Magnetization curves of an Ising model on the triangular lattice, with J₁, J₂, J₃ and J₅

The infinite triangular lattice consists of the integer points (x, y), with metric R² = x² + xy + y². Each site has a spin σ = ±1, and H = Σ J σᵢσⱼ, counting each pair once, with couplings labelled by symmetry class.

class | R² | example | pairs per site
1 | 1 | (0,0) to (1,0) | 3
2 | 3 | (0,0) to (1,1) | 3
3 | 4 | (0,0) to (2,0) | 3
5 | 9 | (0,0) to (3,0) | 3

Bound the least energy per site E₀ at each magnetization M from 0 to 1, for (J₁, J₂, J₃, J₅) = (10, −1, 1, 2), (10, 2, 3, 1), (10, 1, 5, 2) and (10, 2, 2, 1).

With spatial averages M = ⟨σ⟩ and C = ⟨σᵢσⱼ⟩, the energy per site is E = 3J₁C₁ + 3J₂C₂ + 3J₃C₃ + 3J₅C₅. An inequality that holds in every state of a small cluster can be averaged over all the cluster's symmetry images. That makes it a linear constraint on these moments in any configuration, periodic or not. Below, a, b, c, … are the values on a cluster's sites, in order, and brackets give the classes of their pairs. Coexisting domains of two structures attain the chord between their points (M, E). Kanamori's method proves a chord to be E₀ by writing E minus the chord as a sum of nonnegative terms.

For (10, −1, 1, 2), E = 30C₁ − 3C₂ + 3C₃ + 6C₅. A search of periodic cells suggests these structures, with moments (M, C₁, C₂, C₃, C₅):
I: σ = −1 only where x − y ≡ 0, 1 mod 4 (4-site cell); (0, −1/3, 1/3, −1/3, −1/3); E = −14
II: σ = −1 only where x − y ≡ 0, 2 mod 5 (5-site cell); (1/5, −1/3, 7/15, −1/15, −1/15); E = −12
III: σ = −1 only where x − y ≡ 0 mod 3 (3-site √3×√3 cell); (1/3, −1/3, 1, −1/3, 1); E = −8
IV: σ = −1 only where x − y ≡ 0, 3 mod 7 (7-site cell); (3/7, −1/7, 13/21, 1/21, 5/21); E = −32/7
V: σ = −1 only where x − y ≡ 0 mod 5 (5-site cell); (3/5, 1/5, 7/15, 1/5, 1/5); E = 32/5
VI: σ = +1 everywhere; (1, 1, 1, 1, 1); E = 36

On the equilateral triangle a (0,0), b (1,0), c (0,1) [all pairs in class 1], ⟨(a+b+c)²⟩ = 3 + 6C₁ ≥ 1, as the sum is odd, so L₁ = 1 + 3C₁ ≥ 0.
On the centred triangle a (0,0), b (3,0), c (1,1), d (0,3) [ac, bc, cd in class 2; ab, ad, bd in 5], ⟨(a+b−c+d−1)²⟩ = 5 − 4M − 6C₂ + 6C₅ ≥ 1, so L₂ = 2 − 2M − 3C₂ + 3C₅ ≥ 0.
On a (0,0), b (1,0), c (2,0), d (0,1), e (1,1), f (0,2) [ab, ad, bc, bd, be, ce, de, df, ef in 1; ae, bf, cd in 2; ac, af, cf in 3], ⟨(a+b+c+d+e+f−1)²⟩ = 7 − 12M + 18C₁ + 6C₂ + 6C₃ ≥ 1, so L₃ = 1 − 2M + 3C₁ + C₂ + C₃ ≥ 0.
Chord I–II is exact, as E − (10M − 14) = 7L₁ + 2L₂ + 3L₃ ≥ 0.
On the rhombus a (0,0), b (1,0), c (0,1), d (1,1) [ab, ac, bc, bd, cd in 1; ad in 2], ⟨(a+b+c+d−1)²⟩ = 5 − 8M + 10C₁ + 2C₂ ≥ 1, so L₄ = 2 − 4M + 5C₁ + C₂ ≥ 0.
On a (0,−1), b (2,−1), c (−1,0), d (0,0), e (1,0), f (2,0), g (0,1), k (−1,2), l (0,2), add these lines, whose means follow the arrows:
  −2(a + b + c + d + e + f + g + k + l) → −18M
  2(ad + be + cd + ef + gk + gl) + ac + bf + kl → 15C₁
  −(ae + bd + cg + dk + el + fg) → −6C₂
  ag + bg + ce + df + dl + ek − (ab + ck + fl) → 3C₃
  2(al + bk + cf) → 6C₅
Over 2⁹ states the least sum is −12, so L₅ = 4 − 6M + 5C₁ − 2C₂ + C₃ + 2C₅ ≥ 0.
Chord II–III is exact, as E − (30M − 18) = 3L₄ + 3L₅ ≥ 0.
On (0,0), (1,0) [in class 1], L₆ = ⟨(1−a)(1−b)⟩ = 1 − 2M + C₁ ≥ 0.
On the centred hexagon a (1,0), b (2,0), c (0,1), d (1,1), e (2,1), f (0,2), g (1,2) [ab, ac, ad, bd, be, cd, cf, de, df, dg, eg, fg in 1; ae, af, bc, bg, cg, ef in 2; ag, bf, ce in 3], ⟨(a+b+c+2d+e+f+g−3)²⟩ = 19 − 48M + 36C₁ + 12C₂ + 6C₃ ≥ 1, so L₇ = 3 − 8M + 6C₁ + 2C₂ + C₃ ≥ 0.
On the sites of L₅, add:
  −(a + b + c + f + k + l) → −6M
  ac + ad + be + bf + cd + ef + gk + gl + kl → 9C₁
  −(ae + bd + cg + dk + el + fg) → −6C₂
  −(ab + ck + fl) → −3C₃
  al + bk + cf → 3C₅
Over 2⁹ states the least sum is −7, so L₈ = 7 − 6M + 9C₁ − 6C₂ − 3C₃ + 3C₅ ≥ 0.
Chord III–IV is exact, as E − (36M − 20) = (9/4)L₅ + (3/4)L₆ + (9/4)L₇ + (1/2)L₈ ≥ 0.
On the sites of L₃, ⟨(a+b+c+d+e+f−3)²⟩ = 15 − 36M + 18C₁ + 6C₂ + 6C₃ ≥ 1, so L₉ = 7 − 18M + 9C₁ + 3C₂ + 3C₃ ≥ 0.
Chord IV–V is exact, as E − (64M − 32) = 2L₂ + 21L₆ + L₉ ≥ 0.
On (0,0), (3,0) [in class 5], L₁₀ = ⟨(1−a)(1−b)⟩ = 1 − 2M + C₅ ≥ 0.
On (0,0), (2,0) [in class 3], L₁₁ = ⟨(1−a)(1−b)⟩ = 1 − 2M + C₃ ≥ 0.
Chord V–VI is exact, as E − (74M − 38) = L₂ + 30L₆ + 3L₁₀ + 3L₁₁ ≥ 0.

So in a field, with energy E − hM, M = 0 for 0 < h < 10, M = 1/5 for 10 < h < 30, M = 1/3 for 30 < h < 36, M = 3/7 for 36 < h < 64, M = 3/5 for 64 < h < 74 and M = 1 for h > 74. A linear program at fixed M also bounds E₀, starting from the range that the one-site moment leaves each term alone (Fréchet's inequalities). The table gives its bound at the M of I, II, III, IV and V as larger clusters are admitted, and the worst gap there, relative to the 14 by which I beats a random arrangement with the same M, which has E = 0.

M | 0 | 1/5 | 1/3 | 3/7 | 3/5 | gap
each term alone (Fréchet) | −42 | −132/5 | −16 | −60/7 | 24/5 | 200%
plus L on ≤ 3 sites | −22 | −92/5 | −16 | −60/7 | 24/5 | 57%
plus L on ≤ 4 sites | −18 | −68/5 | −32/3 | −40/7 | 32/5 | 29%
plus L on ≤ 6 sites | −14 | −12 | −32/3 | −32/7 | 32/5 | 19%
plus L on ≤ 7 sites | −14 | −12 | −32/3 | −32/7 | 32/5 | 19%
plus L on ≤ 9 sites | −14 | −12 | −8 | −32/7 | 32/5 | 0

For (10, 2, 3, 1), E = 30C₁ + 6C₂ + 9C₃ + 3C₅. The candidates are:
I: M = 0, E = −12
II: M = 1/5, E = −8
VII: σ = −1 only at (0,0), (3,0), (1,1), (1,2), (3,2), (2,3), with periods (4,0), (0,4) (16-site 4×4 cell); (1/4, −1/4, 1/4, 0, −1/4); E = −27/4
III: M = 1/3, E = −4
IV: M = 3/7, E = 4/7
V: M = 3/5, E = 56/5
VIII: σ = −1 only where 2x − y ≡ 0 mod 7 (7-site √7×√7 cell); (5/7, 3/7, 3/7, 3/7, 3/7); E = 144/7
VI: M = 1, E = 48

Chord I–II is exact, as E − (20M − 12) = L₁ + L₂ + 9L₃ ≥ 0.
On the straight row a (−1,0), b (0,0), c (1,0), d (2,0) [ab, bc, cd in 1; ac, bd in 3; ad in 5], ⟨(a+b+c+d−1)²⟩ = 5 − 8M + 6C₁ + 4C₃ + 2C₅ ≥ 1, so L₁₂ = 2 − 4M + 3C₁ + 2C₃ + C₅ ≥ 0.
Chord II–VII is exact, as E − (25M − 13) = (1/2)L₂ + 6L₃ + (3/2)L₄ + (3/2)L₁₂ ≥ 0.
Chord VII–III is exact, as E − (33M − 15) = (3/2)L₃ + (3/2)L₄ + (3/2)L₇ + 3L₁₂ ≥ 0.
On a (0,0), b (1,0), c (2,0), d (3,0), e (0,1), f (1,1), g (2,1), k (0,2), l (1,2), m (0,3), add:
  −3(a + d + f + m) − 5(b + c + e + g + k + l) → −42M
  2(bc + ek + gl) + ab + ae + be + bf + cd + cf + cg + dg + ef + fg + fk + fl + kl + km + lm → 21C₁
  bg + bk + ce + cl + el + gk − (af + df + fm) → 3C₂
  ac + ak + bd + bl + ck + dl + eg + em + gm → 9C₃
  ad + am + dm → 3C₅
Over 2¹⁰ states the least sum is −18, so L₁₃ = 6 − 14M + 7C₁ + C₂ + 3C₃ + C₅ ≥ 0.
On a (0,−1), b (1,−1), c (2,−1), d (−1,0), e (0,0), f (1,0), g (2,0), k (−1,1), l (0,1), m (1,1), o (−1,2), p (0,2), add:
  −3(a + c + d + g + o + p) − 5(b + k + m) − 7(e + f + l) → −54M
  2(ae + be + bf + cf + de + ef + ek + el + fg + fl + fm + kl + lm + lo + lp) + ab + ad + bc + cg + dk + gm + ko + mp + op → 39C₁
  ak + bd + bg + bl + cm + em + fk + kp + mo → 9C₂
  al + bk + bm + cl + df + eg + ep + fo + km → 9C₃
  ap + co + dg → 3C₅
Over 2¹² states the least sum is −22, so L₁₄ = 22 − 54M + 39C₁ + 9C₂ + 9C₃ + 3C₅ ≥ 0.
Chord III–IV is exact, as E − (48M − 20) = (3/2)L₁₃ + (1/2)L₁₄ ≥ 0.
Chord IV–V is exact, as E − (62M − 26) = L₂ + 3L₆ + 3L₉ ≥ 0.
On the sites of L₇, ⟨(a+b+c+d+e+f+g−4)²⟩ = 23 − 56M + 24C₁ + 12C₂ + 6C₃ ≥ 1, so L₁₅ = 11 − 28M + 12C₁ + 6C₂ + 3C₃ ≥ 0.
Chord V–VIII is exact, as E − (82M − 38) = 18L₆ + 3L₁₀ + 6L₁₁ + L₁₅ ≥ 0.
On (0,0), (1,1) [in class 2], L₁₆ = ⟨(1−a)(1−b)⟩ = 1 − 2M + C₂ ≥ 0.
Chord VIII–VI is exact, as E − (96M − 48) = 30L₆ + 3L₁₀ + 9L₁₁ + 6L₁₆ ≥ 0.
So M = 0 for 0 < h < 20, M = 1/5 for 20 < h < 25, M = 1/4 for 25 < h < 33, M = 1/3 for 33 < h < 48, M = 3/7 for 48 < h < 62, M = 3/5 for 62 < h < 82, M = 5/7 for 82 < h < 96 and M = 1 for h > 96. At M = 0 the linear program's bound, with Fréchet's inequalities always kept, drops from −12 to −37/3 without L₁, −13 without L₂ and −16 without L₃. No other single L matters there.

For (10, 1, 5, 2), E = 30C₁ + 3C₂ + 15C₃ + 6C₅. The candidates are:
I: M = 0, E = −16
III: M = 1/3, E = −6
IX: σ = −1 only where x − y ≡ 0, 3 mod 8 (8-site cell); (1/2, 0, 2/3, 0, 1/3); E = 4
V: M = 3/5, E = 58/5
VIII: M = 5/7, E = 162/7
VI: M = 1, E = 54

Chord I–III is exact, as E − (30M − 16) = L₁ + 3L₃ + 6L₁₂ ≥ 0.
On a (0,0), b (1,0), c (2,0), d (3,0), e (4,0), f (0,1), g (1,1), k (2,1), l (3,1), m (0,2), o (1,2), p (2,2), r (0,3), s (1,3), t (0,4), add:
  −3(a + e + t) − 4(b + d + f + l + r + s) − 7(c + m + p) − 8(g + k + o) → −78M
  2(bg + cg + ck + dk + fg + gk + gm + go + kl + ko + kp + mo + op + or + os) + ab + af + bc + bf + cd + de + dl + el + fm + lp + mr + ps + rs + rt + st → 45C₁
  ag + bm + cf + cl + co + dp + ek + gp + km + ms + ot + pr → 12C₂
  ac + am + bo + ce + cm + cp + do + ep + fk + gl + gs + kr + mp + mt + pt → 15C₃
  bs + dr + fl → 3C₅
Over 2¹⁵ states the least sum is −31, so L₁₇ = 31 − 78M + 45C₁ + 12C₂ + 15C₃ + 3C₅ ≥ 0.
On a (1,−1), b (2,−1), c (3,−1), d (0,0), e (1,0), f (2,0), g (3,0), k (−1,1), l (0,1), m (1,1), o (2,1), p (3,1), r (−1,2), s (0,2), t (1,2), u (2,2), v (−1,3), w (0,3), β (1,3), add:
  −3(a + c + k + p + v + β) − 6(b + d + g + m + r + u + w) − 14(e + f + l + o + s + t) → −144M
  4(ef + el + fo + ls + ot + st) + 2(be + bf + de + dl + em + fg + fm + go + lm + lr + mo + ms + mt + ou + rs + sw + tu + tw) + ae + cf + kl + op + sv + tβ → 66C₁
  2(eo + es + fl + ft + lt + os) − 2(bm + dm + gm + mr + mu + mw) → 0, in class 2
  2(bl + bo + df + ds + eg + er + et + fs + fu + gt + lo + lw + ow + rt + su) + ac + ak + am + cm + cp + km + kv + mp + mv + mβ + pβ + vβ → 42C₃
  2(br + bu + dg + dw + gw + ru) + at + cs + eβ + fv + ko + lp → 18C₅
Over 2¹⁹ states the least sum is −66, so L₁₈ = 11 − 24M + 11C₁ + 7C₃ + 3C₅ ≥ 0.
Chord III–IX is not proved: E − (60M − 184/7) = (3/14)L₂ + (1/14)L₉ + (2/7)L₁₇ + (3/2)L₁₈ ≥ 0 falls 2/7 short, at moments (3/7, −1/21, 3/7, −1/21, 1/21) for which no structure was found.
Chord IX–V is exact, as E − (76M − 34) = 2L₂ + 3L₆ + 3L₉ + 6L₁₁ ≥ 0.
Chord V–VIII is exact, as E − (101M − 49) = 24L₆ + 6L₁₀ + (27/2)L₁₁ + (1/2)L₁₅ ≥ 0.
Chord VIII–VI is exact, as E − (108M − 54) = 30L₆ + 6L₁₀ + 15L₁₁ + 3L₁₆ ≥ 0.
So M = 0 for 0 < h < 30, M = 3/5 for 76 < h < 101, M = 5/7 for 101 < h < 108 and M = 1 for h > 108. This leaves out the structures next to an unproved chord. At M = 0 the linear program's bound drops from −16 to −148/9 without L₁, −19 without L₃ and −20 without L₁₂. No other single L matters there.

For (10, 2, 2, 1), E = 30C₁ + 6C₂ + 6C₃ + 3C₅. The candidates are:
I: M = 0, E = −11
II: M = 1/5, E = −39/5
VII: M = 1/4, E = −27/4
IV: M = 3/7, E = 3/7
X: σ = −1 only where x − y ≡ 0 mod 4 (4-site cell); (1/2, 0, 1/3, 1/3, 0); E = 4
V: M = 3/5, E = 53/5
VIII: M = 5/7, E = 135/7
VI: M = 1, E = 45

On the sites of L₇, ⟨(a+b+c+2d+e+f+g−1)²⟩ = 11 − 16M + 36C₁ + 12C₂ + 6C₃ ≥ 1, so L₁₉ = 5 − 8M + 18C₁ + 6C₂ + 3C₃ ≥ 0.
Chord I–II is exact, as E − (16M − 11) = L₁ + L₂ + 3L₃ + L₁₉ ≥ 0.
Chord II–VII is exact, as E − (21M − 12) = L₂ + (9/2)L₃ + (3/2)L₄ + (1/2)L₁₉ ≥ 0.
On a cluster of 18 sites, optimized weights (not listed), checked on all 2¹⁸ states, give L₂₀ = 35 − 78M + 58C₁ + 6C₂ + 13C₃ + 10C₅ ≥ 0.
Chord VII–IV is exact, as E − ((201/5)M − 84/5) = (21/10)L₇ + (3/10)L₂₀ ≥ 0.
Chord IV–X is exact, as E − (50M − 21) = L₂ + 3L₆ + 3L₇ + L₉ ≥ 0.
Chord X–V is exact, as E − (66M − 29) = L₂ + 9L₆ + L₉ + L₁₅ ≥ 0.
Chord V–VIII is exact, as E − (76M − 35) = 18L₆ + 3L₁₀ + 3L₁₁ + L₁₅ ≥ 0.
Chord VIII–VI is exact, as E − (90M − 45) = 30L₆ + 3L₁₀ + 6L₁₁ + 6L₁₆ ≥ 0.
So M = 0 for 0 < h < 16, M = 1/5 for 16 < h < 21, M = 1/4 for 21 < h < 201/5, M = 3/7 for 201/5 < h < 50, M = 1/2 for 50 < h < 66, M = 3/5 for 66 < h < 76, M = 5/7 for 76 < h < 90 and M = 1 for h > 90. At M = 0 the linear program's bound drops from −11 to −34/3 without L₁, −12 without L₂ and −13 without L₁₉. No other single L matters there.

The searches whose results were kept took 5 s.